The saturation field of a Heisenberg magnet on a graph of six sites and nine bonds

Site i has spin sᵢ and spin vector Sᵢ (ħ = 1). When −BΣᵢ Sᵢᶻ is added, the fully polarized state is a ground state exactly when B ≥ B*. Enclose B* for
  (a) H = 2S₁·S₂ + S₁·S₃ + 2S₂·S₃ + 2S₂·S₄ + 2S₃·S₄ + S₃·S₅ + 2S₃·S₆ + 2S₄·S₆ + 2S₅·S₆, with all spins 1/2
  (b) H = S₁·S₂ + S₁·S₃ + S₂·S₃ + S₂·S₄ + S₃·S₄ + S₃·S₅ + S₃·S₆ + S₄·S₆ + S₅·S₆, with spin 3/2 on sites 1, 3 and 5; 1/2 on sites 2, 4 and 6
  (c) H = S₁·S₂ + S₁·S₃ + S₂·S₃ + S₂·S₄ + S₃·S₄ + S₃·S₅ + S₃·S₆ + S₄·S₆ + S₅·S₆, with spin 1 on sites 1, 2, 4, 5 and 6; 1/2 on site 3
  (d) H = S₁·S₂ + S₁·S₃ + S₂·S₃ + S₂·S₄ + S₃·S₄ + S₃·S₅ + S₃·S₆ + S₄·S₆ + S₅·S₆, with all spins 1/2

Bounds are rounded outwards (lower ones down, upper ones up). Percentages come from the rounded numbers as printed.

(a) Put nᵢ = sᵢ − Sᵢᶻ ≥ 0 and let J be the couplings. Counted from the polarized state, the energy is Σ Jnᵢnⱼ + Σ (B − Σⱼ Jsⱼ)nᵢ plus the transverse exchange. With |A|² = A†A, that exchange is the cross part of W/2, where
  W = (1/7)|7S₁⁺ + 2S₂⁺ + S₃⁺|² + (1/7)|S₃⁺ + 7S₅⁺ + 2S₆⁺|² + (1/42)|12S₂⁺ + 6S₃⁺ + 7S₄⁺|² + (1/42)|6S₃⁺ + 7S₄⁺ + 12S₆⁺|² + (5/3)|S₄⁺|².
The rest of W is Σ κᵢSᵢ⁻Sᵢ⁺, and Sᵢ⁻Sᵢ⁺ = nᵢ(2sᵢ + 1 − nᵢ) ≤ 2sᵢnᵢ. Both W and Σ Jnᵢnⱼ are nonnegative and can be dropped. So no number of flips lowers the energy once B ≥ Σⱼ Jsⱼ + κᵢsᵢ at every site:
site | Σⱼ Jsⱼ | κᵢ | field
1 | 3/2 | 7 | 5
2 | 3 | 4/7 + 24/7 = 4 | 5
3 | 4 | 1/7 + 1/7 + 6/7 + 6/7 = 2 | 5
4 | 3 | 7/6 + 7/6 + 5/3 = 4 | 5
5 | 3/2 | 7 | 5
6 | 3 | 4/7 + 24/7 = 4 | 5
So B* ≤ 5.

One magnon, made by Σ uᵢSᵢ⁻, lowers the energy if B < Σ Jsᵢsⱼ(uᵢ − uⱼ)²/Σ sᵢuᵢ². With u = (0, −1, 2, 0, 0, −1),
  B* ≥ [2·1² + 2² + 3²]/[1² + (1/2)·2²] = 5. The bounds meet, so B* = 5.

(b) Now
  W = (1/24)|8S₁⁺ + 3S₂⁺ + 3S₃⁺|² + (1/24)|3S₃⁺ + 8S₅⁺ + 3S₆⁺|² + (1/296)|37S₂⁺ + 5S₃⁺ + 8S₄⁺|² + (1/296)|5S₃⁺ + 8S₄⁺ + 37S₆⁺|² + (3/37)|S₃⁺ + 9S₄⁺|².
It is enough that B reach these fields:
site | Σⱼ Jsⱼ | κᵢ | field
1 | 2 | 8/3 | 6
2 | 7/2 | 3/8 + 37/8 = 5 | 6
3 | 9/2 | 3/8 + 3/8 + 25/296 + 25/296 + 3/37 = 1 | 6
4 | 5/2 | 8/37 + 8/37 + 243/37 = 7 | 6
5 | 2 | 8/3 | 6
6 | 7/2 | 3/8 + 37/8 = 5 | 6
So B* ≤ 6.

With u = (−1, −1, 3, −1, −1, −1),
  B* ≥ [(27/4)·4²]/[(9/2)·1² + (3/2)·3²] = 6. The bounds meet, so B* = 6.

(c) Now
  W = (1/4)|4S₁⁺ + S₂⁺ + S₃⁺|² + (1/4)|S₃⁺ + 4S₅⁺ + S₆⁺|² + (1/44)|11S₂⁺ + 3S₃⁺ + 4S₄⁺|² + (1/44)|3S₃⁺ + 4S₄⁺ + 11S₆⁺|² + (1/11)|S₃⁺ + 5S₄⁺|².
It is enough that B reach these fields:
site | Σⱼ Jsⱼ | κᵢ | field
1 | 3/2 | 4 | 11/2
2 | 5/2 | 1/4 + 11/4 = 3 | 11/2
3 | 5 | 1/4 + 1/4 + 9/44 + 9/44 + 1/11 = 1 | 11/2
4 | 5/2 | 4/11 + 4/11 + 25/11 = 3 | 11/2
5 | 3/2 | 4 | 11/2
6 | 5/2 | 1/4 + 11/4 = 3 | 11/2
So B* ≤ 11/2.

With u = (−1, −1, 8, −1, −1, −1),
  B* ≥ [(5/2)·9²]/[5·1² + (1/2)·8²] = 405/74 ≥ 5.4729.

Hence 5.4729 ≤ B* ≤ 5.5, a gap of 0.50% of the lower bound. Numerically (uncertified) B* ≈ 5.5000, so the lower bound has all of the slack.

(d) Now
  W = (1/4)|4S₁⁺ + S₂⁺ + S₃⁺|² + (1/4)|S₃⁺ + 4S₅⁺ + S₆⁺|² + (1/44)|11S₂⁺ + 3S₃⁺ + 4S₄⁺|² + (1/44)|3S₃⁺ + 4S₄⁺ + 11S₆⁺|² + (1/11)|S₃⁺ + 5S₄⁺|².
It is enough that B reach these fields:
site | Σⱼ Jsⱼ | κᵢ | field
1 | 1 | 4 | 3
2 | 3/2 | 1/4 + 11/4 = 3 | 3
3 | 5/2 | 1/4 + 1/4 + 9/44 + 9/44 + 1/11 = 1 | 3
4 | 3/2 | 4/11 + 4/11 + 25/11 = 3 | 3
5 | 1 | 4 | 3
6 | 3/2 | 1/4 + 11/4 = 3 | 3
So B* ≤ 3.

With u = (−1, −1, 5, −1, −1, −1),
  B* ≥ [(5/4)·6²]/[(5/2)·1² + (1/2)·5²] = 3. The bounds meet, so B* = 3.